The head of the 2 ← 0 band of ⁶Li⁷⁵As

For the ³Σ⁻ state of ⁶Li⁷⁵As, with electron spin ignored, let ρ = r/(2.439 Å) > 0 be the scaled bond length and z = 1 − 1/ρ. At rotational quantum number J, in cm⁻¹,

H_J = 0.5089(−d²/dρ² + J(J + 1)/ρ²) + V, V = 108700z² − 76000z³ − 129000z⁴ − 56000z⁵ + 1400000z⁶.

The constant B = 0.5089 belongs to the reduced mass 5.5681 u. V was fitted to CCSD(T)/def2-TZVPP energies from 2.04 to 3.08 Å (rms error 3 cm⁻¹ about its unrounded minimum) and made to keep a single well outside that range; the rounded numbers define H_J.

Its eigenvalues are E(v, J), v = 0, 1, …. The R branch has lines R(J) = E(2, J + 1) − E(0, J). Find a J at which they stop rising and turn back, and prove it. All claims are about this model, not about experiment.

Bounds, including derived ones, are rounded outwards (lower ones down, upper ones up). Widths come from the rounded bounds, not all of which are printed.

An uncertified grid solution has rotational constants B₀ = 0.50608 and B₂ = 0.49470. With m = J + 1 the lines are then near 917.47 + 1.00078m − 0.01138m², highest at J ≈ 43.0. The centrifugal term −4Dm³, with D = 0.5089²/108700 = 2.38×10⁻⁶, moves this to 40.8, and the grid's own lines peak at J = 41. A proof needs opposite signs for

R(41) − R(40) = E(2, 42) − E(2, 41) − E(0, 41) + E(0, 40),
R(42) − R(41) = E(2, 43) − E(2, 42) − E(0, 42) + E(0, 41).

Upper bounds alone decide neither. Sharp lower bounds up to v = 2 need a rough one on v = 3. Sturm's theorem gives V ≥ 84000z² − 1 on z < 1. This Kratzer potential has the exact levels 84000·(1 − g/n²) − 1, with g = 84000/0.5089 = 165061.898 and n = v + ½ + √(g + (J + ½)²). Hence E(3, 40) ≥ 2233.3 (n = 411.791744), E(3, 41) ≥ 2273.2 (n = 411.892150), E(3, 42) ≥ 2314 (n = 411.994979) and E(3, 43) ≥ 2355.7 (n = 412.100230).

At J = 42, the 3 functions ρ^(453.4 + k) exp(−445ρ), k = 0, 1, 2, have Ritz values θ = 1140.413, 1592.828, 2037.603, rounded up. The residuals (H − θᵢ)φᵢ of the Ritz vectors have the Gram matrix

G ≈ [52.862, −21.560, 13.908; −21.560, 206.25, −73.493; 13.908, −73.493, 488.98].

The distances to 2314 are d = 1173.6, 721.17, 276.40. Lehmann's lower bounds are the eigenvalues of the matrix form of Temple's formula,

θᵢδᵢⱼ − Gᵢⱼ/√(dᵢdⱼ) ≈ [1140.367, 0.023, −0.024; 0.023, 1592.542, 0.165; −0.024, 0.165, 2035.834],

namely E(0, 42) ≥ 1140.367, E(1, 42) ≥ 1592.541 and E(2, 42) ≥ 2035.833.

The table's first two rows take their upper bounds from ρ^453.4 to ρ^455.4, times exp(−445ρ), and each later row adds one power at either end. Widths of enclosures are relative to 2B = 1.0178, the spacing of lines near the band's origin. Bounds that are not printed are kept to 7 decimals. Lehmann's times leave out optimizing the Kratzer potential and the exponents.

lower bounds | width of E(0, 42) | width of E(2, 42) | R(41) − R(40) | R(42) − R(41) | time
Kratzer | 2860% | 11900% | [−151, 151] | [−151, 151] | 300 ms
Lehmann, 3 functions | 4.5% | 174% | [−1.9, 1.9] | [−1.9, 1.9] | 20 ms
Lehmann, 5 functions | 0.0020% | 163% | [−1.7, 1.7] | [−1.7, 1.7] | 30 ms
Lehmann, 7 functions | 2.0×10⁻⁵% | 0.13% | [0.0001, 0.0030] | [−0.0255, −0.0227] | 30 ms
Lehmann, 9 functions | 2.0×10⁻⁵% | 0.020% | [0.00125, 0.00165] | [−0.02436, −0.02392] | 40 ms
Lehmann, 11 functions | 2.0×10⁻⁵% | 3.9×10⁻⁵% | [0.0014578, 0.0014588] | [−0.0241284, −0.0241273] | 50 ms

Both signs are first decided with 7 functions. The last row gives

J | E(0, J) | E(2, J + 1) | R(J)
40 | [1057.7269897, 1057.7269898] | [1996.3952669, 1996.3952673] | [938.6682771, 938.6682776]
41 | [1098.5690890, 1098.5690891] | [2037.2388245, 2037.2388249] | [938.6697354, 938.6697359]
42 | [1140.3742272, 1140.3742274] | [2079.0198349, 2079.0198353] | [938.6456075, 938.6456081]

So the R branch of ⁶Li⁷⁵As turns back at J = 41, about 21.2 cm⁻¹ above the band's origin. The rigid estimate 43.0 is 2 lines too late, and the corrected one, 40.8, names the right line.

Gaps and ratios use the printed bounds unless stated. Intermediate decimals and uncertified values are each rounded from full precision, but the formula for the lines and both estimates of J use the printed constants.